The ground-state spin of spins 1/2 and 3/2 on a triangulated polyhedron with 9 vertices

Sites 1, 2, 3, 6, 7 have spin s = 1/2; sites 4, 5, 8, 9 have spin s = 3/2. H = Σ J Sᵢ·Sⱼ over 21 bonds:
J = 1 on 1–2, 1–5, 1–9, 2–3, 2–4, 2–5, 2–8, 2–9, 3–4, 3–7, 3–8, 4–7, 5–6, 5–7, 6–7, 6–9, 7–8, 7–9
J = −1 on 4–5, 5–9, 8–9
Without diagonalizing, which total spin from 1/2 to 17/2 has the least energy E(S)? M is the total Sᶻ.

Bounds are rounded outwards (lower ones down, upper ones up). Differences and the percentage come from the printed bounds.

Lieb–Mattis fails on the loop 1–2–5–1, with its 3 antiferromagnetic bonds. A best collinear state turns 4, 5, 8, 9 down and frustrates 1–2, 2–3, 3–7, 6–7, for an energy −18.25 + 2×1 = −16.25 and |M| = 7/2.

S(A) sums the spins on the sites A, and a ⊗ b → c gives the sizes of two spins and of their sum. In a coupled state Sᵢ acts as gᵢS(A) (projection theorem), with g = 1 at first. Joining A to B adds the energy K times the product S(A)·S(B), where K = Σ J gᵢgⱼ over the bonds between them:
  Align S(1,2,6,7) to 2: g = 1/4, inner bonds 2×1×0.25 = 0.5.
  Align S(4,8) to 3: g = 1/2.
  Align S(5,9) to 3: g = 1/2, inner bonds −1×2.25 = −2.25.
  S₃ with S(4,8), 1/2 ⊗ 3 → 5/2: product (8.75 − 0.75 − 12)/2 = −2, K = 2×1×(1/2) = 1, energy −2; g scales by (0.75 − 2)/8.75 = −1/7 and 8/7.
  S(3,4,8) with S(5,9), 5/2 ⊗ 3 → 11/2: product (35.75 − 8.75 − 12)/2 = 7.5, K = −2×1×(1/2)×(4/7) = −4/7, energy −30/7; g scales by (8.75 + 7.5)/35.75 = 5/11 and 6/11.
  S(1,2,6,7) with S(3,4,5,8,9), 2 ⊗ 11/2 → 7/2: product (15.75 − 6 − 35.75)/2 = −13, K = 8×1×(1/4)×(3/11) + 2×1×(−5/77)×(1/4) + 4×1×(1/4)×(20/77) = 17/22, energy −221/22.
So min E ≤ 0.5 − 2.25 − 2 − 30/7 − 221/22 = −5569/308, with S = 7/2. A matrix-product state certifies E(7/2) ≤ −18.374. Any sector with a lower bound above that is out.

Split H − 3M into solvable pieces, whose minima add up to a lower bound. M′ is a piece's own M:
  −S₄·S₅ is least at 3/2 ⊗ 3/2 → 3: −2.25; likewise S₈·S₉
  −S₅·S₉ is least at 3/2 ⊗ 3/2 → 3: −2.25
  0.25 S(1,2,5)² − 0.75M′ is least at spin 1/2: 0.25×0.75 − 0.75×(1/2) = −0.1875; likewise S(1,2,9)², S(5,6,7)² and S(6,7,9)²
  0.25 S(2,3,4)² − 0.75M′ is least at spin 1/2: 0.25×0.75 − 0.75×(1/2) = −0.1875; likewise S(2,3,8)², S(3,4,7)² and S(3,7,8)²
  0.5 S(1,6)·S(5,9) − 1.5M′ is least at 1 ⊗ 3 → 2: 0.5×(−4) − 1.5×2 = −5
  0.5 S(2,7)·S(4,5,8,9) is least at 1 ⊗ 6 → 5: 0.5×(−7) = −3.5
Bonds in several pieces get their full J: 2×0.5 = 1 on 1–2, 1–5, 2–3, 2–4, 2–5, 3–4 (and bonds equivalent by symmetry). The pieces' fields total 1.5 + 2×0.75 = 3 on 1, 5, 6, 9; 4×0.75 = 3 on 2, 3, 7; 2×0.75 = 1.5 on 4, 8. The field missing on single spins costs at most 2×1.5×(3/2) = 4.5. Subtract the squares' s(s+1) terms, 10.5. The sum is −2×2.25 − 2.25 − 4×0.1875 − 4×0.1875 − 5 − 3.5 − 4.5 − 10.5 = −31.75, so at M = S, E(S) ≥ −31.75 + 3S. That reaches −18.374 at S ≈ 4.46, and excludes S ≥ 9/2.

A moment bound minimizes ⟨H⟩ requiring only ⟨O†O⟩ ≥ 0 for spin polynomials O of a given degree (at degree 3, scalars and vectors on connected sites), and that S² acts as S(S+1) in the moments used. Optimality adds two facts about a sector's lowest state: ⟨[H, Sᵢ·Sⱼ×Sₖ]⟩ = 0, and ⟨[O, [H, O]]⟩ ≥ 0 for O = Σ c Sᵢ·Sⱼ. Certified bounds on E(S) (costs are for S = 7/2), with a dash where one wasn't run:
S | multiplets | degree 1 (16 moments, <0.1 s) ≥ | degree 2 (174, 0.1 s) ≥ | + optimality (174, 0.3 s) ≥ | + degree 3 (1013, 2 s) ≥ | trial ≤
1/2 | 166 | −21.764 | −11.005 | – | – | –
3/2 | 272 | −25.990 | −13.587 | – | – | –
5/2 | 292 | −29.965 | −16.018 | −15.989 | −15.937 | −15.936
7/2 | 240 | −30.897 | −18.382 | −18.378 | −18.375 | −18.374
9/2 | 156 | −28.988 | −16.152 | −16.139 | −16.093 | −16.092
The spins not listed are already excluded.

Degree 1 removes none; degree 2 removes S = 1/2, 3/2 and 5/2. E(7/2) is enclosed to 0.001 (0.0054% of 18.374). So the ground state has S = 7/2, as the collinear state suggests. The lowest level of another spin lies between −16.093 + 18.374 = 2.281 and −16.092 + 18.375 = 2.283 higher.

Uncertified mean ⟨Sᶻᵢ⟩ at M = S = 7/2 in the last relaxation (trial state in brackets): −0.37 (−0.37) on {1,6}, −0.39 (−0.39) on {2,7}, −0.37 (−0.37) on {3}, 1.37 (1.37) on {4,8}, 1.33 (1.33) on {5,9}. Over all sites they add up to M, apart from rounding.